The transverse-field Ising model on a 10-site fragment of the body-centred cubic lattice, at Γ = 0.5

With Pauli matrices on 10 sites, H = C − Γ Σ Xᵢ and C = Σ J ZᵢZⱼ over 14 bonds:
J = 1 on 1–2, 1–3, 2–4, 3–4, 3–5, 3–6, 3–7, 4–8, 5–8, 6–8, 7–8, 7–9, 8–10, 9–10
Bound the lowest energy E₀.

Bounds are rounded outwards (lower ones down, upper ones up), and the values g(b) are rounded down before they are summed. Errors come from the printed bounds.

C is least, −14, in 2 configurations, such as {2,3,8,9} down. So −14 − 10×0.5 = −19 ≤ E₀ ≤ −14. Give each site half of its bonds' energy, of size at most ½Σ|J|. Xᵢ anticommutes with that, so E₀ ≥ −6×√(0.5² + 1²) − 2×√(0.5² + 1.5²) − 2×√(0.5² + 2.5²) ≥ −14.970.

No off-diagonal element is positive, so E₀ ≥ min Hψ/ψ over configurations, for any ψ > 0 (Barta). Take ψ = r^(C/2) with r = 0.58. If flipping site i raises C by 2bᵢ, then Hψ/ψ = Σ g(bᵢ) with g(b) = −b/2 − 0.5×0.58ᵇ, which is at least −2.533 at b = 5, −1.598 at 3, −1.169 at 2, −0.79 at 1, −0.5 at 0, −0.363 at −1, −0.487 at −2, −1.063 at −3, −5.118 at −5. The worst configuration at each value of C:
C | configurations | down spins of the worst | Hψ/ψ
−14 | 2 | {2,3,8,9} | 2g(5) + 2g(3) + 6g(2) ≥ −15.276
−10 | 16 | {2,3,8} | 2g(5) + g(3) + 4g(2) + g(1) + g(0) + g(−2) ≥ −13.117
−8 | 12 | {2,3,4,8,9} | 3g(3) + 5g(2) + g(0) + g(−3) ≥ −12.202
−6 | 52 | {3,8} | 2g(5) + 2g(2) + 2g(1) + 2g(0) + 2g(−2) ≥ −10.958
−4 | 112 | {2,3,9} | g(5) + 3g(2) + 2g(1) + 3g(0) + g(−5) ≥ −14.238
−2 | 186 | {2,3,4,7,8,9} | 4g(2) + 2g(1) + 2g(0) + 2g(−3) ≥ −9.382
0 | 264 | {2,3} | g(5) + 2g(2) + g(1) + 2g(0) + g(−1) + 2g(−2) + g(−5) ≥ −13.116
2 | 186 | {1,5,6} | 3g(2) + g(1) + g(0) + g(−1) + 2g(−2) + 2g(−3) ≥ −8.26
4 | 112 | {3} | g(5) + 3g(0) + 2g(−1) + 3g(−2) + g(−5) ≥ −11.338
6 | 52 | {2,9} | 2g(2) + 2g(0) + 2g(−1) + 2g(−2) + 2g(−5) ≥ −15.274
8 | 12 | {4} | g(3) + g(0) + 5g(−2) + 3g(−3) ≥ −7.722
10 | 16 | {2} | g(2) + g(0) + g(−1) + 4g(−2) + g(−3) + 2g(−5) ≥ −15.279
14 | 2 | {} | 6g(−2) + 2g(−3) + 2g(−5) ≥ −15.284
So Barta's bound is E₀ ≥ −15.284.

The eigenvector certifies −14.50871 ≤ E₀ ≤ −14.50870. It has mean X ≈ 0.20, and weight ≈ 0.89 on the 2 minima of C. Optimized Barta and Rayleigh bounds, with sizes counted after symmetry, and errors from that upper end relative to the 0.5087 that it gains below −14:
  log ψ ∝ C (1 parameter): −15.271 (150%) and −14.363 (29%)
  a weight per bond (6 parameters): −15.009 (98.3%) and −14.396 (22%)
  + ZᵢZⱼ at distance 2 (15 parameters): −14.552 (8.5%) and −14.480 (5.6%)
  + all ZᵢZⱼ (21 parameters): −14.533 (4.8%) and −14.492 (3.3%)
  + any function of each bᵢ (25 parameters): −14.5182 (1.9%) and −14.5063 (0.47%)
Minimizing ⟨H⟩ subject only to ⟨O†O⟩ ≥ 0 needs no enumeration. It gives −14.585 (15%; 68 moments) with O spanned by 1 and single Paulis, −14.585 (15%; 133 moments) with bond ZZ too and −14.50963 (0.18%; 717 moments, 0.4 s) with all bond strings.

The two simple lower bounds at other fields, each retuned:
Γ | anticommutation ≥ | r | Barta ≥ | E₀ ≤
0.25 | −14.26 | 0.5 | −14.46 | −14.12
1 | −17.48 | 0.688 | −17.80 | −16.03
3 | −33.50 | 0.8537 | −33.58 | −31.30
10 | −101.14 | 0.9515 | −101.15 | −100.35